Binary alloy on the square lattice, with V₁, W₁ and W₂

The infinite square lattice consists of the integer points (x, y), with metric R² = x² + y². Each site has an occupation n = 0 or 1, and H = Σ V nᵢnⱼ + Σ W nᵢnⱼnₖ, counting each pair once, with couplings labelled by symmetry class. A solute atom has n = 1, and a host atom n = 0. W₁ acts on every image of the right triangle (0,0), (1,0), (0,1) (4 per site). W₂ acts on every image of the straight row (0,0), (1,0), (2,0) (2 per site).

class | R² | example | pairs per site
1 | 1 | (0,0) to (1,0) | 2

Bound the least energy per site E₀ at each concentration θ from 0 to 1, for (V₁, W₁, W₂) = (5, 2, −1), (12, 3, 2), (6, 2, 3), (−4, 1, 1), (6, −3, 2) and (4, −1, 2).

With spatial averages θ = ⟨n⟩, P = ⟨nᵢnⱼ⟩ and T = ⟨nᵢnⱼnₖ⟩, the energy per site is E = 2V₁P₁ + 4W₁T₁ + 2W₂T₂. An inequality that holds in every state of a small cluster can be averaged over all the cluster's symmetry images. That makes it a linear constraint on these moments in any configuration, periodic or not. Below, a, b, c, … are the values on a cluster's sites, in order, and brackets give the classes of their pairs. Coexisting domains of two structures attain the chord between their points (θ, E). Kanamori's method proves a chord to be E₀ by writing E minus the chord as a sum of nonnegative terms.

For (5, 2, −1), E = 10P₁ + 8T₁ − 2T₂. A search of periodic cells suggests these structures, with moments (θ, P₁, T₁, T₂):
I: the pure host; (0, 0, 0, 0); E = 0
II: solute atoms only where x + y ≡ 0 mod 2 (2-site √2×√2 cell); (1/2, 0, 0, 0); E = 0
III: host atoms only at (0,0), with periods (2,0), (0,2) (4-site 2×2 cell); (3/4, 1/2, 1/4, 1/2); E = 6
IV: the pure solute; (1, 1, 1, 1); E = 16

On the straight row a (0,0), b (1,0), c (2,0) [ab, bc in class 1; abc in T₂], ⟨ab(1−c) + bc(1−a)⟩ = 2P₁ − 2T₂, so L₁ = P₁ − T₂ ≥ 0.
Chord I–II is exact, as E = 2L₁ + 8P₁ + 8T₁ ≥ 0.
On (0,0), (1,0) [in class 1], L₂ = ⟨(1−a)(1−b)⟩ = 1 − 2θ + P₁ ≥ 0.
On the square a (0,0), b (1,0), c (0,1), d (1,1), add these lines, whose means follow the arrows:
  −(a + b + c + d) → −4θ
  abc + abd + acd + bcd → 4T₁
Over 2⁴ states the least sum is −2, so L₃ = 1 − 2θ + 2T₁ ≥ 0.
Chord II–III is exact, as E − (24θ − 12) = 2L₁ + 8L₂ + 4L₃ ≥ 0.
On (0,0), (1,0), (0,1) [ab, ac in class 1; abc in T₁], L₄ = ⟨a(1−b)(1−c)⟩ = θ − 2P₁ + T₁ ≥ 0.
Chord III–IV is exact, as E − (40θ − 24) = 2L₁ + 24L₂ + 8L₄ ≥ 0.

The formation energies E − 16θ are −8 (II) and −6 (III). A linear program at fixed θ also bounds E₀, starting from the range that the one-site moment leaves each term alone (Fréchet's inequalities). The table gives its bound at the θ of II and III as larger clusters are admitted, and the worst gap there, relative to the 13/4 by which II beats a random arrangement with the same θ, which has E = 13/4.

θ | 1/2 | 3/4 | gap
each term alone (Fréchet) | −1 | 11/2 | 31%
plus L on ≤ 3 sites | 0 | 6 | 0
plus L on ≤ 4 sites | 0 | 6 | 0

For (12, 3, 2), E = 24P₁ + 12T₁ + 4T₂. The candidates are:
I: θ = 0, E = 0
II: θ = 1/2, E = 0
V: host atoms only where x − y ≡ 0 mod 3 (3-site cell); (2/3, 1/3, 1/6, 0); E = 10
VI: host atoms only where 2x + y ≡ 0 mod 4 (4-site cell); (3/4, 1/2, 1/4, 3/8); E = 33/2
VII: host atoms only where 2x − y ≡ 0 mod 5 (5-site √5×√5 cell); (4/5, 3/5, 2/5, 2/5); E = 104/5
IV: θ = 1, E = 40

Chord I–II is exact, as E = 24P₁ + 12T₁ + 4T₂ ≥ 0.
Chord II–V is exact, as E − (60θ − 30) = 24L₂ + 6L₃ + 4T₂ ≥ 0.
On the centred square a (0,−1), b (−1,0), c (0,0), d (1,0), e (0,1), add:
  3c → 3θ
  −2(ac + bc + cd + ce) → −8P₁
  abc + acd + bce + cde → 4T₁
  ace + bcd → 2T₂
Over 2⁵ states the least sum is 0, so L₅ = 3θ − 8P₁ + 4T₁ + 2T₂ ≥ 0.
Chord V–VI is exact, as E − (78θ − 42) = 40L₂ + 2L₃ + 2L₅ ≥ 0.
Chord VI–VII is exact, as E − (86θ − 48) = 48L₂ + 4L₄ + 2L₅ ≥ 0.
On the sites of L₁, L₆ = ⟨b(1−a)(1−c)⟩ = θ − 2P₁ + T₂ ≥ 0.
Chord VII–IV is exact, as E − (96θ − 56) = 56L₂ + 12L₄ + 4L₆ ≥ 0.
The formation energies E − 40θ are −20 (II), −50/3 (V), −27/2 (VI) and −56/5 (VII).

For (6, 2, 3), E = 12P₁ + 8T₁ + 6T₂. The candidates are:
I: θ = 0, E = 0
II: θ = 1/2, E = 0
V: θ = 2/3, E = 16/3
VII: θ = 4/5, E = 64/5
IV: θ = 1, E = 26

Chord I–II is exact, as E = 12P₁ + 8T₁ + 6T₂ ≥ 0.
Chord II–V is exact, as E − (32θ − 16) = 12L₂ + 4L₃ + 6T₂ ≥ 0.
Chord V–VII is exact, as E − (56θ − 32) = 32L₂ + 2L₅ + 2L₆ ≥ 0.
Chord VII–IV is exact, as E − (66θ − 40) = 40L₂ + 8L₄ + 6L₆ ≥ 0.
The formation energies E − 26θ are −13 (II), −12 (V) and −8 (VII).

For (−4, 1, 1), E = −8P₁ + 4T₁ + 2T₂. The candidates are:
I: θ = 0, E = 0
VII: θ = 4/5, E = −12/5
IV: θ = 1, E = −2

Chord I–VII is exact, as E + 3θ = L₅ ≥ 0.
Chord VII–IV is exact, as E − (2θ − 4) = 4L₂ + 4L₄ + 2L₆ ≥ 0.

For (6, −3, 2), E = 12P₁ − 12T₁ + 4T₂. The candidates are:
I: θ = 0, E = 0
II: θ = 1/2, E = 0
IV: θ = 1, E = 4

On a (−1,0), b (0,0), c (1,0), d (0,1) [bd in class 1; abc in T₂; abd, bcd in T₁], L₇ = ⟨abc(1−d) + bd(1−a)(1−c)⟩ = P₁ − 2T₁ + T₂ ≥ 0.
Chord I–II is exact, as E = 2L₁ + 6L₇ + 4P₁ ≥ 0.
Chord II–IV is exact, as E − (8θ − 4) = 2L₁ + 4L₂ + 6L₇ ≥ 0.
At θ = 1/2 the linear program's bound, with Fréchet's inequalities always kept, drops from 0 to −1 without L₁ and −6 without L₇. No other single L matters there.

For (4, −1, 2), E = 8P₁ − 4T₁ + 4T₂. The candidates are:
I: θ = 0, E = 0
II: θ = 1/2, E = 0
V: θ = 2/3, E = 2
IV: θ = 1, E = 8

Chord I–II is exact, as E = 2L₇ + 6P₁ + 2T₂ ≥ 0.
Chord II–V is exact, as E − (12θ − 6) = 6L₂ + 2L₇ + 2T₂ ≥ 0.
Chord V–IV is exact, as E − (18θ − 10) = 10L₂ + 2L₆ + 2L₇ ≥ 0.
The formation energies E − 8θ are −4 (II) and −10/3 (V). At θ = 1/2 the linear program's bound drops from 0 to −2 without L₇. No other single L matters there.

The searches whose results were kept took 0.7 s.